The order of the levels of a Woods–Saxon model of the protons in ⁸⁸Sr

In the continuum in three dimensions, H = −21∇² + V(r), in MeV and fm, with V(r) = −56/(1 + e^(1.5(r − 5.6))). The spin–orbit term −0.7(ℓ·s)V′/r is added, and so is the field of a uniformly charged ball of radius 5.6, which is 53/r outside it. The parameters are round model values. A level's label starts with its number of radial nodes plus one. In what order do the bound levels come, as 38 spin-½ particles fill them, and how short a proof does each step have?

Bounds are rounded outwards (lower ones down, upper ones up), and each staircase's heights away from the curve that it bounds, sometimes with an extra margin. Gaps between levels come from the printed numbers.

At a fixed energy ε, the reduced radial function obeys w″ = Qw, with Q = ℓ(ℓ + 1)/r² + (U − ε)/21 and U the whole potential. By Sturm's theorem its zeros count the sector's levels below ε, and raising Q can only remove zeros. So a staircase above Q can prove that one level is below ε, and a staircase below Q that the next is above. The table lists consecutive levels from a validated integration, leaving out the deepest, with the running number of states. It then gives the gap to the next level, between the middles of their intervals and relative to the lower one's binding energy, a separating ε, and the fewest steps found for the two staircases, with at most 60 each and round radii.

level | E between | states | gap | ε | steps
1p1/2 | −27.86 and −27.85 | 8 | 21% | −25 | 10 + 6
1d5/2 | −22.09 and −22.08 | 14 | 13% | −21 | 27 + 11
1d3/2 | −19.110 and −19.109 | 18 | 4.6% | – | none found
2s1/2 | −18.232 and −18.231 | 20 | 22% | −17 | 12 + 8
1f7/2 | −14.30 and −14.29 | 28 | 35% | −12 | 14 + 17
2p3/2 | −9.357 and −9.356 | 32 | 2.1% | – | none found
1f5/2 | −9.158 and −9.157 | 38 | 19% | −8.6 | 58 + 44
2p1/2 | −7.446 and −7.445 | 40 | 20% | – | none found
1g9/2 | −5.957 and −5.956 | 50 | 88% | −4 | 17 + 16
2d5/2 | −0.7394 and −0.7393 | 56 | – | – | –
In this model the 38 particles close the 1f5/2 shell, at least 1.71 below 2p1/2.

Two of these pairs of staircases are written out below. On a step of height ±k², let a be k times its length. Then y = w′/w becomes k(y + k tanh a)/(k + y tanh a) for +k², and k(y − k tan a)/(k + y tan a) for −k². w starts at zero, and the last step adds a zero if it's entered with y < −k. A wall is an infinitely high step, which starts w at zero or ends the count. Each row gives the radius where a step ends, its height (proved in interval arithmetic), a, the new y and the zeros so far. The proof itself uses unrounded a and y.

For 2s1/2 < −17, ℓ = 0 and ℓ·s = 0, and a staircase above Q must give at least two zeros:
r | height | a | y | zeros
3.2 | −1.18 | 3.476 | 3.125 | 1
4 | −1.07 | 0.8275 | 0.4665 | 1
4.3 | −0.98 | 0.2970 | 0.1429 | 1
4.6 | −0.84 | 0.2750 | −0.1108 | 1
4.8 | −0.72 | 0.1697 | −0.2620 | 1
5 | −0.58 | 0.1523 | −0.4001 | 1
5.2 | −0.43 | 0.1311 | −0.5291 | 1
5.4 | −0.25 | 0.1000 | −0.6481 | 1
5.6 | −0.07 | 0.05292 | −0.7609 | 1
5.9 | 0.2 | 0.1342 | −0.9070 | 1
6.5 | 0.65 | 0.4837 | −1.102 | 1
∞ | 1.08 | – | k ≈ 1.039 | 2

For 1f7/2 > −17, ℓ = 3 and ℓ·s = 3/2, and a staircase below Q must give no zeros:
r | height | a | y | zeros
2.3 | 1.055 | 2.362 | 1.046 | 0
2.95 | 0.158 | 0.2584 | 0.6883 | 0
3.5 | −0.228 | 0.2626 | 0.4036 | 0
5 | −0.44 | 0.9950 | −0.3191 | 0
5.4 | −0.283 | 0.2128 | −0.4987 | 0
5.8 | −0.035 | 0.07483 | −0.6408 | 0
6.4 | 0.289 | 0.3226 | −0.7530 | 0
∞ | 0.762 | – | k ≈ 0.8729 | 0

For 1f7/2 < −12, ℓ = 3 and ℓ·s = 3/2, and a staircase above Q must give at least one zero:
r | height | a | y | zeros
1.5 | wall | – | ∞ | 0
2.15 | 3.898 | 1.283 | 2.303 | 0
2.6 | 1.148 | 0.4822 | 1.418 | 0
2.95 | 0.32 | 0.1980 | 1.026 | 0
3.3 | −0.079 | 0.09837 | 0.7338 | 0
3.6 | −0.351 | 0.1777 | 0.5132 | 0
3.9 | −0.512 | 0.2147 | 0.3089 | 0
4.7 | −0.618 | 0.6289 | −0.2045 | 0
5 | −0.52 | 0.2163 | −0.3871 | 0
5.3 | −0.343 | 0.1757 | −0.5564 | 0
5.6 | −0.116 | 0.1022 | −0.7103 | 0
5.9 | 0.137 | 0.1110 | −0.8497 | 0
6.4 | 0.525 | 0.3623 | −1.009 | 0
∞ | 0.996 | – | k ≈ 0.9980 | 1

For 2p3/2 > −12, ℓ = 1 and ℓ·s = 1/2, and a staircase below Q must give at most one zero:
r | height | a | y | zeros
0.61 | 3.95 | 1.212 | 2.373 | 0
0.91 | 0.99 | 0.2985 | 1.574 | 0
1.2 | −0.04 | 0.05800 | 1.072 | 0
1.45 | −0.48 | 0.1732 | 0.7483 | 0
1.8 | −0.82 | 0.3169 | 0.3551 | 0
2.15 | −1.01 | 0.3517 | −0.01218 | 0
2.6 | −1.15 | 0.4826 | −0.5774 | 0
4.4 | −1.26 | 2.020 | 0.8462 | 1
4.7 | −1.12 | 0.3175 | 0.3948 | 1
5 | −0.99 | 0.2985 | 0.07897 | 1
5.2 | −0.81 | 0.1800 | −0.08347 | 1
5.4 | −0.66 | 0.1625 | −0.2204 | 1
5.7 | −0.49 | 0.2100 | −0.3961 | 1
6 | −0.22 | 0.1407 | −0.5254 | 1
6.3 | 0.04 | 0.06000 | −0.6094 | 1
6.8 | 0.28 | 0.2646 | −0.6730 | 1
∞ | 0.57 | – | k ≈ 0.7550 | 1